Two-sided bounds on the three lowest D° levels of charges −3, −1, +4 with masses 1, 1, ∞

Particles 1, 2 and 3 have charges −3, −1, +4 and masses 1, 1, ∞, and move in continuous space. With ħ = 1,
H = p₁²/2 + p₂²/2 − 12/r₁ − 4/r₂ + 3/r₁₂,
where r₁ and r₂ are measured from particle 3.
The D° sector has L = 2 and odd parity. It has no s orbitals, so its continuum starts at E∞ = −18, the 2p energy of the pair (1, 3). Enclose its lowest levels E₁ ≤ E₂ ≤ E₃, relative to the binding energies Bₖ = E∞ − Eₖ.

Bounds and the final ranges are rounded outwards (lower ends down, upper ends up). Gaps, shortfalls and percentages come from the printed numbers, unless stated otherwise.

Dropping the repulsion. Removing the positive term 3/r₁₂ lowers every level and leaves the hydrogenic energies −72/n₁² − 8/n₂², of which those with both particles above 2p lie in the continuum. So E₁ ≥ −18.888889 (2p3d), E₂ ≥ −18.500000 (2p4d), E₃ ≥ −18.320000 (2p5d) and E₄ ≥ −18.222223 (2p6d). Particle 1's orbital is named first, and the two are coupled to L = 2. The radial functions begin 2p ∝ r₁ exp(−6r₁), 3d ∝ r₂² exp(−(4/3)r₂), 4d ∝ r₂²(1 − (1/3)r₂) exp(−r₂), 5d ∝ r₂²(1 − (8/15)r₂ + 0.0610r₂²) exp(−0.8r₂) and 6d ∝ r₂²(1 − (2/3)r₂ + (8/63)r₂² − 0.00705r₂³) exp(−(2/3)r₂).

Bazley's projection. Part of the repulsion can be put back: summed over the lowest j of these states, Cauchy–Schwarz gives 1/r₁₂ ≥ Σ |m⟩(D⁻¹)ₘₙ⟨n| with Dₘₙ = ⟨m|r₁₂|n⟩. For 2p3d, 2p4d, 2p5d and 2p6d,
D ≈ [2.66, −0.837, −0.327, −0.191; −0.837, 5.27, −1.54, −0.603; −0.327, −1.54, 8.64, −2.37; −0.191, −0.603, −2.37, 12.8],
3D⁻¹ ≈ [1.22, 0.227, 0.0995, 0.0473; 0.227, 0.654, 0.142, 0.0604; 0.0995, 0.142, 0.399, 0.0820; 0.0473, 0.0604, 0.0820, 0.253],
whose diagonal keeps 93%, 88%, 84% and 76% of their mean repulsions 1.31, 0.742, 0.476 and 0.331. Adding such a matrix, unrounded, to the j energies and diagonalizing gives the bounds below, for some of the j tried. States left out keep their energies, and are named in brackets where they set a bound.
j | up to | E₁ ≥ | E₂ ≥ | E₃ ≥ | E₄ ≥
1 | 2p3d | −18.500000 (2p4d) | −18.320000 (2p5d) | −18.222223 (2p6d) | −18.163266 (2p7d)
2 | 2p4d | −18.320000 (2p5d) | −18.222223 (2p6d) | −18.163266 (2p7d) | −18.125000 (2p8d)
3 | 2p5d | −18.222223 (2p6d) | −18.163266 (2p7d) | −18.125000 (2p8d) | −18.098766 (2p9d)
4 | 2p6d | −18.163266 (2p7d) | −18.125000 (2p8d) | −18.098766 (2p9d) | −18.080000 (2p10d)
5 | 2p7d | −18.125000 (2p8d) | −18.098766 (2p9d) | −18.080000 (2p10d) | −18.066116 (2p11d)
13 | 2p15d | −18.056190 | −18.031517 | −18.031250 (2p16d) | −18.027682 (2p17d)
16 | 2p18d | −18.056190 | −18.031517 | −18.022161 (2p19d) | −18.020137
17 | 2p19d | −18.056190 | −18.031517 | −18.020137 | −18.020000 (2p20d)
19 | 2p21d | −18.056190 | −18.031517 | −18.020137 | −18.016529 (2p22d)
20 | 2p22d | −18.056190 | −18.031517 | −18.020137 | −18.015123 (2p23d)
21 | 2p23d | −18.056190 | −18.031517 | −18.020137 | −18.013968

Temple and Lehmann. Take the bound on E₄, rounded down, as ρ = −18.01397. No level lies between E₃ and ρ, so (H − E₃)(H + 18.01397) ≥ 0. Any ψ with ⟨H⟩ < −18.01397 and variance σ² then gives E₃ ≥ ⟨H⟩ − σ²/(−18.01397 − ⟨H⟩). Temple's bound uses the third Rayleigh–Ritz function, and Lehmann's the function that maximizes the right-hand side, among
ψ = [Aw₂P(Ω) + Aw₁P(Ω − 2)] exp(−6r₁ − 0.18r₂) + [Aw₂P(Ω − 2) + Aw₁P(Ω − 3)] exp(−6r₁ − r₂) + [Aw₂P(Ω − 1) + Aw₁P(Ω − 2)] exp(−6.9r₁ − 6.9r₂),
where wⱼ = xⱼ + iyⱼ, A = w₁z₂ − z₁w₂, and each P(n) is any polynomial of degree n in r₁, r₂, r₁₂ (absent for n < 0). For φ = Aw₂ exp(−6r₁ − 0.18r₂), with θᵢ the angle at particle i,
Hφ/φ ≈ −18.0162 − 3.46/r₂ + 3/r₁₂,
[H, r₁₂]φ/φ ≈ −5/r₁₂ + 6 cos θ₁ + 0.18 cos θ₂ + w₁/(w₂r₁₂),
so a factor 1 + 0.75r₁₂ cancels φ's pole at r₁₂ = 0. The table gives the Ritz upper bound, that function's variance, the two lower bounds, and the gap from Lehmann to Ritz.
Ω | terms | Ritz | σ² | Temple | Lehmann | gap/B₃ | seconds
1 | 5 | −6.032 | 28.8 | – | – | – | 0.01
2 | 17 | −18.0196 | 4.49e-5 | −18.0276 | −18.0228 | 0.16 | 0.06
3 | 43 | −18.02005 | 1.89e-5 | −18.0232 | −18.02077 | 0.036 | 0.2
4 | 89 | −18.020071 | 2.01e-6 | −18.02041 | −18.020126 | 0.0027 | 0.4
5 | 161 | −18.0200722 | 2.185e-7 | −18.020109 | −18.020091 | 9.4e-4 | 1
6 | 265 | −18.0200722 | 1.85e-8 | −18.0200753 | −18.0200738 | 8.0e-5 | 4
Up to Ω = 1 the Ritz value exceeds −18.01397, so no lower bound is given. Interval arithmetic certifies −18.0200738 ≤ E₃ ≤ −18.0200722, and the upper bound gives the scale B₃ ≈ 0.02007.

A certificate of 10 terms:
ψ = (1 − 0.057r₂ + 0.001r₁₂ − 0.0049r₂² − 0.00011r₂r₁₂ + 0.00022r₂³ + 0.0000013r₂r₁₂²) Aw₂ exp(−6r₁ − 0.18r₂) + (0.54r₂ + 0.29r₁₂) Aw₂ exp(−6r₁ − r₂) + (30r₂r₁₂) Aw₂ exp(−6.9r₁ − 6.9r₂)
has ⟨H⟩ ≈ −18.018813 and σ² ≈ 9.76e-6. Subtracting 9.76e-6/0.004843 gives E₃ ≥ −18.02083, which is 0.038 B₃ short of the upper bound. Refitting without each term in turn, with unrounded coefficients, multiplies the shortfall by 1.1, 1.0, 1.0, 1.0, 1.1, 1.3, 1.1, 1.1, 1.2, 1.0. With so few terms the bound is still weaker than Bazley's −18.020137.

Uncertified moments of three trial functions for E₃, where a cusp is the mean logarithmic slope of ψ/A at contact:
function | Ritz, Ω = 2 | Lehmann, Ω = 2 | Ritz, Ω = 6
⟨r₁⟩ | 0.4167 | 0.4167 | 0.4167
⟨r₂⟩ | 39.46 | 40.14 | 34.36
⟨r₁₂⟩ | 39.47 | 40.14 | 34.37
⟨1/r₁₂⟩ | 0.03232 | 0.02847 | 0.04020
cusp in r₁ (Kato's value: −6) | −6.000 | −6.000 | −6.000

Level 2. The lower bound on E₃, rounded down, now serves as ρ = −18.0201, with
ψ = [Aw₂P(Ω) + Aw₁P(Ω − 2)] exp(−6r₁ − 0.23r₂) + [Aw₂P(Ω − 2) + Aw₁P(Ω − 3)] exp(−6r₁ − 1.2r₂) + [Aw₂P(Ω − 1) + Aw₁P(Ω − 2)] exp(−6.9r₁ − 6.9r₂). Its first term has Hφ/φ ≈ −18.026 − 3.31/r₂ + 3/r₁₂.
Ω | terms | Ritz | σ² | Temple | Lehmann | gap/B₂ | seconds
1 | 5 | −18.0310 | 6.42e-5 | −18.0369 | −18.0359 | 0.16 | 0.02
2 | 17 | −18.0313 | 8.25e-5 | −18.0387 | −18.0334 | 0.067 | 0.09
3 | 43 | −18.03138 | 1.80e-5 | −18.0330 | −18.03160 | 0.0070 | 0.3
4 | 89 | −18.031390 | 1.99e-6 | −18.03157 | −18.031430 | 0.0013 | 0.6
5 | 161 | −18.0313907 | 1.82e-7 | −18.031407 | −18.0314008 | 3.2e-4 | 1
6 | 265 | −18.03139078 | 9.76e-9 | −18.03139165 | −18.03139130 | 1.7e-5 | 4
So −18.03139130 ≤ E₂ ≤ −18.03139078, and the upper bound gives the scale B₂ ≈ 0.03139.

A certificate of 9 terms:
ψ = (1 − 0.25r₂ + 0.039r₂² − 0.0088r₁r₂ + 0.0088r₁r₁₂ − 0.0017r₂³ + 0.00055r₁r₂² − 0.00055r₁r₂r₁₂) Aw₂ exp(−6r₁ − 0.23r₂) + (−1.1r₂) Aw₂ exp(−6r₁ − 1.2r₂)
has ⟨H⟩ ≈ −18.024923 and σ² ≈ 3.249e-5. Subtracting 3.249e-5/0.004823 gives E₂ ≥ −18.03166, which is 0.0086 B₂ short of the upper bound. Refitted without each term in turn, the shortfall grows by factors of 1.2, 1.5, 3.0, 1.5, 1.5, 6.9, 1.5, 1.5, 1.1. With so few terms the bound is still weaker than Bazley's −18.031517.

Lehmann's bound on E₂ at Ω = 4, with other proved values of ρ, each rounded down, and its shortfall from the upper bound −18.03139078:
level that ρ bounds, and how | ρ | E₂ ≥ | shortfall/B₂
E₃, Bazley, j = 13 | −18.03125 | −18.042 | 0.34
E₃, Bazley, j = 21 | −18.0202 | −18.031474 | 0.0027
E₃, as above | −18.0201 | −18.031430 | 0.0012

Level 1. The lower bound on E₂, rounded down, now serves as ρ = −18.0314, with
ψ = [Aw₂P(Ω) + Aw₁P(Ω − 2)] exp(−6r₁ − 0.52r₂) + [Aw₂P(Ω − 2) + Aw₁P(Ω − 3)] exp(−6r₁ − 1.8r₂) + [Aw₂P(Ω − 1) + Aw₁P(Ω − 2)] exp(−6.9r₁ − 6.9r₂). Its first term has Hφ/φ ≈ −18.1352 − 2.44/r₂ + 3/r₁₂.
Ω | terms | Ritz | σ² | Temple | Lehmann | gap/B₁ | seconds
0 | 1 | −18.0393 | 0.00284 | −18.40 | −18.40 | 6.5 | 0.01
1 | 5 | −18.0531 | 4.60e-4 | −18.075 | −18.068 | 0.27 | 0.02
2 | 17 | −18.0555 | 2.57e-4 | −18.067 | −18.0578 | 0.041 | 0.08
3 | 43 | −18.05585 | 5.77e-5 | −18.0583 | −18.05610 | 0.0045 | 0.2
4 | 89 | −18.0558850 | 6.13e-6 | −18.05614 | −18.0558940 | 1.6e-4 | 0.5
5 | 161 | −18.05588725 | 4.70e-7 | −18.055907 | −18.05588765 | 7.2e-6 | 1
6 | 265 | −18.055887374 | 2.79e-8 | −18.0558886 | −18.055887392 | 3.2e-7 | 4
At Ω = 2, by the unrounded values, Lehmann gives up about 2.4e-4 in ⟨H⟩ to cut σ² from 2.57e-4 to 5.85e-5. So −18.055887392 ≤ E₁ ≤ −18.055887374, and the upper bound gives the scale B₁ ≈ 0.05589.

A certificate of 8 terms:
ψ = (1 + 0.331r₂ + 0.0118r₁₂ − 0.0296r₁r₂ + 0.0294r₁r₁₂ + 0.00354r₂³ + 0.0000143r₁r₂²) Aw₂ exp(−6r₁ − 0.52r₂) + (0.852r₁₂) Aw₂ exp(−6r₁ − 1.8r₂)
has ⟨H⟩ ≈ −18.055717 and σ² ≈ 2.09e-5. Subtracting 2.09e-5/0.024317 gives E₁ ≥ −18.05658, which is 0.012 B₁ short of the upper bound. Refitted without each term in turn, the shortfall grows by factors of 6.4, 6.1, 2.0, 2.6, 2.6, 7.5, 1.0, 2.7. With so few terms the bound is still weaker than Bazley's −18.056190.

What mattered for E₁. With the space at Ω = 4 restricted in one way at a time, the unrounded bounds lie this far from the unrounded Ritz value at Ω = 6, in units of B₁:
restriction | terms | Ritz above | Lehmann below
full space | 89 | 4.2e-5 | 1.2e-4
without exp(−6r₁ − 1.8r₂) | 75 | 1.2e-4 | 0.0044
without exp(−6.9r₁ − 6.9r₂) | 59 | 5.2e-5 | 2.0e-4
no r₁₂ in P | 46 | 3.0e-4 | 0.065
even powers of r₁₂ in P | 59 | 5.1e-5 | 0.0083
P linear in r₁₂ | 72 | 4.2e-5 | 4.5e-4
P quadratic in r₁₂ | 84 | 4.2e-5 | 1.2e-4
only the factor Aw₂ | 65 | 4.2e-5 | 3.7e-4
exact cusps for each factor and exponential | 51 | 2.2e-4 | 0.014

Bazley's slack. At j = 21, with an eigenvector of about 0.669 2p5d − 0.591 2p4d − 0.378 2p6d + 0.22 2p3d + …, the bound E₁ ≥ −18.056190 falls short of the best upper bound by 0.0054 B₁. By the unrounded bounds, adding the single state 3p3d recovers 0.64% of the shortfall, 3d3p 7.8%, 3p4d 0.12%, 3d4p 7.1%, 3d4f 50% and 4p3d 0.057%. These gains needn't add, and these states together recover 63%.

What follows. Far out, particle 2 feels −1/r, so B = 0.5/ν² defines an effective quantum number ν. The last 3 columns show how far each lower bound falls short of the best upper one, divided by that level's scale.
k | Bₖ | ν | no repulsion | Bazley | Lehmann
1 | 0.055887374 to 0.055887392 | 2.9910 to 2.9911 | 15 | 0.0054 | 3.2e-7
2 | 0.03139078 to 0.03139130 | 3.9909 to 3.9911 | 15 | 0.0040 | 1.7e-5
3 | 0.0200722 to 0.0200738 | 4.9908 to 4.9910 | 15 | 0.0032 | 8.0e-5